Glauber dynamics of the Widom–Rowlinson mixture on the honeycomb lattice with a site on every edge

Every site of the honeycomb lattice with a site on every edge (each corner site has 3 neighbours; each edge site has 2 neighbours) has a particle A or B, or none (0). A configuration's weight has a factor 0 per bond that joins A to B and 3/2 per particle on edge sites. At rate 1 each site is redrawn given the rest. Bound the generator's least nonzero decay rate Δ, for all large periodic systems whose sides are multiples of 6 cells.

All bounds and ranges are rounded outwards (lower limits down, upper ones up). The percentage width comes from the printed bounds.

Dobrushin's bound. A one-site difference between two coupled copies heals at rate 1. It spreads to a neighbour no faster than its influence, the total variation by which it changes that neighbour's law. So Δ ≥ 1 − Σ influence. Throughout, outside neighbours are treated as independent, even if shared or adjacent, which only adds cases. A site's law, as one neighbour (the partner) changes, with one row for each value of its odds, up to symmetry:
other neighbours | odds A:0:B without the partner | odds if the partner is A, 0, B | influence
corner site:
AB | 0:1:0 | 0:1:0, 0:1:0, 0:1:0 | 0
00 | 1:1:1 | 1:1:0, 1:1:1, 0:1:1 | 1/2
AA | 1:1:0 | 1:1:0, 1:1:0, 0:1:0 | 1/2
edge site:
0 | 3:2:3 | 3:2:0, 3:2:3, 0:2:3 | 3/5
A | 3:2:0 | 3:2:0, 3:2:0, 0:1:0 | 3/5
Here weighting corner and edge sites 4:3 multiplies each term by the neighbour's weight over the site's, and 1 − max((9/4)·3/5, (8/3)·1/2) is −7/20, so it fails.

Pairs. Minus the generator is a sum H of projectors hₓ = 1 − (conditional average over site x), which commute unless adjacent, so H² ≥ H + Σ{h,h′} over bonds. Also {h,h′} ≥ −c(th + h′/t) for any t > 0, with c the two sites' maximal correlation given the rest. The largest distinct values:
their odds without each other | joint weights | c²
1:1:0, 3:2:3 | [[3,2,0], [3,2,3], [0,0,0]] | 3/16
1:1:0, 0:2:3 | [[0,2,0], [0,2,3], [0,0,0]] | 6²/(2·5·4·3) = 3/10
1:1:1, 3:2:0 | [[3,2,0], [3,2,0], [0,2,0]] | 1/5
So c ≤ 0.5478. Then weighting corner and edge sites 5:4 multiplies each term by the neighbour's weight over the site's, and 1 − max((12/5)·0.5478, (5/2)·0.5478) is about −0.37, so it fails.

Clusters. A semidefinite program shares the products in H² among the bonds and the connected sets of k sites, so that each set's Σb{h,h′} + Σah is ≥ 0 for every boundary. Then Δ ≥ 1 − Σa, summed over the sets that contain a site.
k | shapes | boundary cases | Δ ≥ (each a constant) | Δ ≥ (each a depends on the neighbours) | unknowns in the latter | seconds
2 | 1 | 12 | fails (≈ −0.34) | fails (≈ −0.30) | 14 | 0.02
3 | 2 | 40 | fails (≈ −0.061) | 0.0383 | 48 | 0.08
4 | 2 | 58 | 0.0899 | 0.132 | 72 | 0.5
Without the positive products of non-neighbours, k = 4 gives none.

Upper bound. Δ ≤ ⟨H²⟩/⟨H⟩ for any test function. Take Σεₓuₓ, with u = 1, 0, −1 on A, 0, B and ε of one sign, of size 2:1 on corner and edge sites. With dₓ = hₓuₓ, the ratio is 1 + 2Σ_bonds Re(ε*ε′)⟨dd′⟩/Σ_sites |ε|²⟨d²⟩. Each average lies between its extremes over all boundary conditions of a surrounding patch:
patch | ⟨d²⟩ corner | ⟨d²⟩ edge | ⟨dd′⟩ | Δ ≤
5 sites (0.01 s) | 0.174 to 0.258 | 0.35 to 0.583 | −0.141 to −0.065 | 0.591
10 sites (0.03 s) | 0.184 to 0.208 | 0.429 to 0.46 | −0.092 to −0.0775 | 0.389
12 sites (0.2 s) | 0.191 to 0.207 | 0.438 to 0.458 | −0.0911 to −0.0806 | 0.362
Per cell, the last is 1 + (−24·0.0806)/(8·0.207 + 3·0.458). So 0.132 ≤ Δ ≤ 0.362, a width of 64% of the upper bound.